Magnetization steps of spins 1 and 3/2 on a triangle of triangles

Sites 1, 3, 4, 6, 7, 9 have spin s = 1; sites 2, 5, 8 have spin s = 3/2. H = Σ J Sᵢ·Sⱼ over 12 bonds:
J = 1 on 1–2, 1–3, 1–9, 2–3, 3–4, 4–5, 4–6, 5–6, 6–7, 7–8, 7–9, 8–9
Bound the lowest energy E(S) of each total spin. With M the total Sᶻ, which M are provably the ground state's in H − hM?

Bounds on E(S) are rounded outwards (lower ones down, upper ones up). Gaps, steps and percentages come from the printed numbers.

The polarized state has E(21/2) = 6×1.5 + 6×1 = 15. A magnon Σ uᵢS⁻ᵢ lowers this by ε if εuᵢ = Σⱼ J sⱼ(uᵢ − uⱼ). Here Σⱼ J sⱼ is 3.5 on {1,3,4,6,7,9} and 2 on {2,5,8}, which leads to ε(ε − 7/2)³(ε − 11/2)(ε² − (11/2)ε + 3)² = 0. The largest ε is 5.5. With each spin split into 2s spins 1/2, magnons are bosons whose hard cores and SᶻSᶻ repulsion (J > 0) only raise the energy, so E(21/2 − k) ≥ 15 − 5.5k, and ε is the saturation field. A mode with this ε has u = 1 on {1,4,7} and −1 on {3,6,9}, and 0 elsewhere.

For S = 9/2, split H − 1.5M into solvable pieces, whose minima add up to a lower bound. S(A) sums the spins on the sites A, and a ⊗ b → c gives the sizes of two spins and of their sum. M′ is a piece's own M:
  S₁·S₉ is least at 1 ⊗ 1 → 0: −2; likewise S₃·S₄ and S₆·S₇
  0.5 S(1,2,3)² − 1.5M′ is least at spin 1/2: 0.5×0.75 − 1.5×(1/2) = −0.375; likewise S(4,5,6)² and S(7,8,9)²
The pieces' fields total 1.5 on every site. Subtract the squares' s(s+1) terms, 11.625. The sum is −3×2 − 3×0.375 − 11.625 = −18.75, so at M = S, E(S) ≥ −18.75 + 1.5S.

A moment bound minimizes ⟨H⟩ requiring only ⟨O†O⟩ ≥ 0 for spin polynomials O of a given degree (at degree 3, scalars and vectors on connected sites), and that S² acts as S(S+1) in the moments used. From degree 2 it also uses two facts about a sector's lowest state: ⟨[H, Sᵢ·Sⱼ×Sₖ]⟩ = 0, and ⟨[O, [H, O]]⟩ ≥ 0 for O = Σ c Sᵢ·Sⱼ. At S = 9/2 the sizes are 8 (<0.1 s), 132 (0.1 s) and 427 (0.3 s) moments. Certified bounds on E(S), with the pieces retuned for each S:
S | multiplets | magnons ≥ | pieces ≥ | degree 1 ≥ | degree 2 ≥ | degree 3 ≥ | trial ≤
19/2 | 8 | 9.500 | 9.500 | 1.909 | 9.270 | 9.499 | 9.500
17/2 | 36 | 4.000 | 4.000 | −2.485 | 4.197 | 4.423 | 4.454
15/2 | 114 | −1.500 | −1.500 | −6.212 | −0.228 | −0.001 | 0.081
13/2 | 279 | −7.000 | −5.000 | −9.271 | −4.009 | −3.777 | −3.650
11/2 | 552 | −12.500 | −8.500 | −11.662 | −7.157 | −6.944 | −6.789
9/2 | 903 | −18.000 | −12.000 | −13.501 | −9.646 | −9.480 | −9.364
7/2 | 1230 | −23.500 | −13.500 | −15.001 | −11.374 | −11.161 | −10.833
5/2 | 1380 | −29.000 | −15.000 | −16.167 | −12.641 | −12.446 | −12.162
3/2 | 1220 | −34.500 | −16.500 | −17.001 | −13.516 | −13.350 | −13.226
1/2 | 721 | −40.000 | −16.500 | −17.501 | −14.010 | −13.850 | −13.733

Relative to the spectrum's width, about 15 + 13.733 = 28.733, the worst gaps to the trial energies are 91% for magnons (at S = 1/2), 11% for pieces (at S = 3/2), 26% for degree 1 (at S = 19/2), 1.9% for degree 2 (at S = 7/2) and 1.1% for degree 3 (at S = 7/2).

M = S is lowest wherever its trial energy − hS is below the lower bound − hS′ of every other spin S′. That proves these steps below saturation:
  M = 1/2 between h = 0 and −13.35 + 13.733 = 0.383
  M = 3/2 between h = −13.226 + 13.85 = 0.624 and −12.446 + 13.226 = 0.78
  M = 9/2 between h = −9.364 + 11.161 = 1.797 and −6.944 + 9.364 = 2.42
  M = 11/2 between h = −6.789 + 9.48 = 2.691 and −3.777 + 6.789 = 3.012
  M = 13/2 between h = −3.65 + 6.944 = 3.294 and −0.001 + 3.65 = 3.649
  M = 15/2 between h = 0.081 + 3.777 = 3.858 and 4.423 − 0.081 = 4.342
  M = 17/2 between h = 4.454 + 0.001 = 4.455 and 9.5 − 4.454 = 5.046
  M = 19/2 between h = 9.5 − 4.423 = 5.077 and 15 − 9.5 = 5.5
The widest of these, at 3/7 of the full M, spans 11% of the saturation field. The table leaves M = 5/2 and 7/2 undecided.